Replacing the long-range repulsion in a C₁₁H₁₁ radical with one square by a short-range lower bound

The molecule is C₁₁H₁₁, with the SMILES [CH2]C=C(C=C)C1=CC(C=C)=C1. Its 11 carbons, numbered in that order, have one π orbital each, and the 11 bonds are 1–2–3–4–5, 6–7–8–9–10, 3–6, 6–11 and 8–11. The Hamiltonian is H = −t Σ hᵢⱼ + U Σ nᵢ↑nᵢ↓ + Σ Vᵢⱼ(nᵢ − 1)(nⱼ − 1), where hᵢⱼ = Σσ (c†ᵢσ cⱼσ + h.c.) hops along a bond. Here t = 2.4 eV and U = 8 eV. The geometry is idealized as flat, with bonds of 1.4 Å, regular rings, radial bonds from the rings and 120° angles in the chains; 1–2–3–4, 6–3–4–5, 2–3–6–7 and 11–8–9–10 are trans. The last sum has each pair of atoms once. At r Å apart, Vᵢⱼ is the screened form U/(2√(1 + 0.6117r²)) rounded to 0.01 eV, which at the shortest distances gives 2.70 eV at 1.40 Å, 2.17 eV at 1.98 Å and 1.87 eV at 2.42 Å.

E₀ is the lowest energy of this finite Pariser–Parr–Pople model with 11 π electrons. How much of the repulsion can a short-range model keep, while staying below it as an operator?

Bounds are rounded outwards (lower ones down, upper ones up), and the uniform repulsion W is rounded down. Errors come from the printed numbers.

Up to one-body terms the repulsion is ½Σᵢⱼ Vᵢⱼnᵢnⱼ, with Vᵢᵢ = U. Some of its rows are:
atom 1: 8.00, 2.70, 1.87, 1.31, 1.16, 1.66, 1.17, 1.18, 0.93, 0.76, 1.67
atom 2: 2.70, 8.00, 2.70, 1.87, 1.66, 1.87, 1.28, 1.15, 0.89, 0.76, 1.53
atom 3: 1.87, 2.70, 8.00, 2.70, 1.87, 2.70, 1.77, 1.42, 1.03, 0.89, 1.77
atom 4: 1.31, 1.87, 2.70, 8.00, 2.70, 1.87, 1.53, 1.15, 0.89, 0.81, 1.28
atom 5: 1.16, 1.66, 1.87, 2.70, 8.00, 1.31, 1.09, 0.89, 0.72, 0.67, 0.99
atom 6: 1.66, 1.87, 2.70, 1.87, 1.31, 8.00, 2.70, 2.17, 1.42, 1.15, 2.70

Put xᵢ = nᵢ − 1, so that Σxᵢ = 0; all eigenvalues below are on such neutral vectors. If V − W is positive semidefinite on them, dropping ½x·(V − W)x can only lower the energy. This is Onsager's argument, and it leaves the repulsion W and a one-body potential. The simpler model's ground state, tried in the full H, also gives an upper bound. A uniform on-site W can be as large as V's least eigenvalue, 4.594 eV, whose charge pattern is (0.05, −0.22, 0.48, −0.24, 0.08, −0.52, 0.34, −0.37, 0.17, −0.09, 0.31). With W = 4.59 eV, the dropped term's mean in H's numerical ground state is spread over V's eigenvectors as follows.

eigenvalue v | ⟨x²⟩ along it | ½(v − 4.59)⟨x²⟩
4.594 | 0.5261 | 0.001
4.742 | 0.4957 | 0.038
5.022 | 0.4426 | 0.096
5.187 | 0.4963 | 0.148
5.504 | 0.4096 | 0.187
5.710 | 0.2751 | 0.154
6.154 | 0.2763 | 0.216
7.677 | 0.0968 | 0.149
8.119 | 0.1035 | 0.183
11.018 | 0.0578 | 0.186

A small semidefinite program then chooses, for each of three ranges, a W that is positive semidefinite on neutral vectors and makes that mean nearly least, and V − W ⪰ 0 is checked exactly after rounding. The table has each entry where some W isn't 0.

atom or pair | V | W on-site | W up to one bond | W up to two bonds
1 | 8.00 | 5.75 | 6.04 | 6.15
2 | 8.00 | 4.39 | 5.74 | 5.90
3 | 8.00 | 4.61 | 5.34 | 6.12
4 | 8.00 | 4.25 | 5.76 | 6.02
5 | 8.00 | 5.88 | 6.35 | 6.37
6 | 8.00 | 4.37 | 5.27 | 5.90
7 | 8.00 | 4.81 | 5.64 | 5.40
8 | 8.00 | 4.23 | 5.09 | 6.22
9 | 8.00 | 4.75 | 6.19 | 6.45
10 | 8.00 | 5.31 | 6.39 | 6.83
11 | 8.00 | 4.96 | 5.35 | 5.84
1–2 | 2.70 | 0 | 0.77 | 0.90
2–3 | 2.70 | 0 | 0.42 | 0.87
3–4 | 2.70 | 0 | 0.39 | 0.94
3–6 | 2.70 | 0 | 0.35 | 0.84
4–5 | 2.70 | 0 | 0.89 | 0.99
6–7 | 2.70 | 0 | 0.42 | 0.67
6–11 | 2.70 | 0 | 0.43 | 0.68
7–8 | 2.70 | 0 | 0.26 | 0.66
8–9 | 2.70 | 0 | 0.53 | 1.15
8–11 | 2.70 | 0 | 0.28 | 0.85
9–10 | 2.70 | 0 | 1.12 | 1.40
1–3 | 1.87 | 0 | 0 | 0.29
2–4 | 1.87 | 0 | 0 | 0.04
2–6 | 1.87 | 0 | 0 | 0.11
3–5 | 1.87 | 0 | 0 | 0.40
3–7 | 1.77 | 0 | 0 | 0.08
3–11 | 1.77 | 0 | 0 | 0.08
4–6 | 1.87 | 0 | 0 | 0.24
6–8 | 2.17 | 0 | 0 | 0.42
7–9 | 1.77 | 0 | 0 | −0.01
7–11 | 2.17 | 0 | 0 | 0.13
8–10 | 1.87 | 0 | 0 | 0.56
9–11 | 1.77 | 0 | 0 | 0.21

Each interacting model's energy is certified by Barta's inequality in Lieb's cone of spin-reflection-positive states, in about 2.4 s. The best determinant found gives −17.974 eV, which is 1.872 eV above the last row's upper bound. Errors are measured from that bound, as shares of this correlation energy.

W | largest eigenvalue of V − W | dropped term's mean in H's state | Σ⟨nᵢ↑nᵢ↓⟩ in the simpler model | E₀ ≥ | E₀ ≤ | lower bound's error
none (Hartree) | 11.02 | 8.655 | 2.62 | −31.392 | −16.866 | 617%
uniform on-site | 6.43 | 1.358 | 1.77 | −21.325 | −19.708 | 79%
on-site | 6.23 | 1.039 | 1.71 | −20.976 | −19.744 | 60%
up to one bond | 4.18 | 0.442 | 1.65 | −20.311 | −19.822 | 25%
up to two bonds | 2.88 | 0.272 | 1.62 | −20.127 | −19.838 | 15%
all of V | 0.00 | 0.000 | 1.59 | −19.847 | −19.846 | –

Cutting V off in the fluctuations x, while keeping the one-body potential, isn't safe. Taking U alone or U and the bonds' Vᵢⱼ as W leaves least eigenvalues of −3.41 and −3.87 eV in V − W, and gives energies of about −16.293 and −19.623 eV, both above E₀.